Moment bounds for a square of two-orbital ions with nine electrons

The cluster has eight orbitals and nine electrons, with model parameters in eV:
- ions A, B, C and D: orbitals a and b at ε = 0; U = 2.5, J = 0.5
Each atom has Σ εᵢnᵢ + U Σ nᵢ↑nᵢ↓, plus Kanamori's (U − 5J/2)nᵢnⱼ − 2J Sᵢ·Sⱼ + J(c†ᵢ↑c†ᵢ↓cⱼ↓cⱼ↑ + h.c.) for each pair of its orbitals. The hopping −t Σσ (c†ᵢσ cⱼσ + h.c.) has t = 0.4 for A(a)–B(a), B(a)–C(a), C(a)–D(a) and A(a)–D(a); t = 0.2 for A(b)–B(b), B(b)–C(b), C(b)–D(b) and A(b)–D(b).

E(S) is this finite model's lowest energy with total spin S, measured from 8 eV, the rounded minimum without hopping. Do high-degree operators on single atoms or bilinears between atoms give the better lower bound?

Bounds are rounded outwards (lower ones down, upper ones up, after a tiny safety margin that can shift even round values). Gaps and percentages come from the printed numbers.

Writing n(s) for n electrons with spin s, the interacting atoms have these lowest energies at and near their fillings:
- A, B, C and D: 1(1/2) at 0; 2(0) at 2; 2(1) at 1; 3(1/2) at 5; 4(0) at 10

Without hopping, a lowest state has 2(1) on A, 2(1) on B, 2(1) on C and 3(1/2) on D, at 1 + 1 + 1 + 5. With it, numerical eigenvectors give E(1/2) ≤ −0.9596, E(3/2) ≤ −0.9263, E(5/2) ≤ −0.8732 and E(7/2) ≤ −0.7999. For certified lower bounds we minimize ⟨H⟩ over symmetric moments that make ⟨X†Y⟩ positive semidefinite for X and Y in one list for the whole cluster, in a state annihilated by Σnᵢ − 9, by the total Sᶻ − S and S⁺, and by operators that lead to an impossible sector. The list always has 1, c, c† and the bilinears within each atom.

One route adds the bilinears between atoms, which gives the D, Q and G conditions. The other makes each interacting atom's density matrix positive, and adds the spin-½ parts of its cubic operators c†cc and quintic ones c†c†ccc, with adjoints, in which just one orbital, a hopping one, appears an odd number of times. For example, with A's orbitals numbered in order, the commutator of c₁↑ with that atom's energy is 2.5n₁↓c₁↑ + n₂↑c₁↑ + 1.5n₂↓c₁↑ − 0.5S⁻₂c₁↓ + 0.5c†₁↓c₂↓c₂↑. Spin dressing adds Sᶻc↑ + S⁻c↓, with an ion's spin and another atom's hopping electron.

constraints | moments for each S | seconds | E(1/2) ≥ | E(3/2) ≥ | E(5/2) ≥ | gap/|E(1/2)|
atomic density matrices | 85, 85, 85 | 0.4 | −2.401 | −2.401 | −2.001 | 150%
those + cubic | 197, 197, 197 | 0.8 | −1.505 | −1.412 | −1.217 | 57%
those + cubic + quintic | 437, 437, 437 | 1.5 | −1.470 | −1.381 | −1.191 | 53%
DQG | 260, 260, 260 | 1.3 | −1.457 | −1.329 | −1.020 | 52%
DQG + atomic density matrices | 265, 265, 265 | 1.6 | −1.390 | −1.266 | −0.9508 | 45%
both routes | 585, 585, 585 | 2.9 | −1.288 | −1.204 | −0.9007 | 34%
both + spin dressing | 773, 773, 773 | 6.9 | −1.156 | −1.123 | −0.8993 | 20%

For the doublet, which hopping takes down to −0.960 eV, the two routes do about equally well. The trial states put the quartet 33.3 meV above the doublet, but the best bracket on E(3/2) is 196.7 meV wide, so the table doesn't prove that order. These are some uncertified optimal moments for S = 1/2, each rounded on its own, where a hop is Σσ (c†c + h.c.).

mean of | first row | with cubic | DQG | last row | trial state, symmetrized
electrons in A(a) | 1.125 | 1.171 | 1.155 | 1.143 | 1.249
electrons in A(b) | 1.125 | 1.079 | 1.095 | 1.107 | 1.001
spin squared on A | 1.688 | 1.584 | 1.599 | 1.564 | 1.569
hop A(a)–B(a) | 1.000 | 0.820 | 0.679 | 0.695 | 0.683
hop A(b)–B(b) | 1.000 | 0.637 | 0.495 | 0.538 | 0.384
spin product of A and B | −0.392 | −0.480 | −0.787 | −0.778 | −0.866

Scaling every hopping changes the comparison as follows.

S | factor | E(S) ≤ | with cubic | gap | DQG | gap
1/2 | 0.25 | −0.1599 | −0.306 | 91% | −0.526 | 229%
1/2 | 0.5 | −0.3614 | −0.665 | 84% | −0.791 | 119%
1/2 | 2 | −2.6423 | −3.515 | 33% | −3.156 | 19%
1/2 | 4 | −6.8287 | −8.017 | 17% | −7.274 | 6.5%
3/2 | 0.25 | −0.1773 | −0.294 | 66% | −0.497 | 180%
3/2 | 0.5 | −0.3923 | −0.633 | 61% | −0.729 | 86%
3/2 | 2 | −2.4776 | −3.272 | 32% | −2.904 | 17%
3/2 | 4 | −6.6242 | −7.515 | 13% | −6.899 | 4.1%
5/2 | 0.25 | −0.1901 | −0.2677 | 41% | −0.433 | 128%
5/2 | 0.5 | −0.3992 | −0.565 | 42% | −0.582 | 46%
5/2 | 2 | −2.3043 | −2.745 | 19% | −2.3465 | 1.8%
5/2 | 4 | −6.0291 | −6.237 | 3.4% | −6.0349 | 0.096%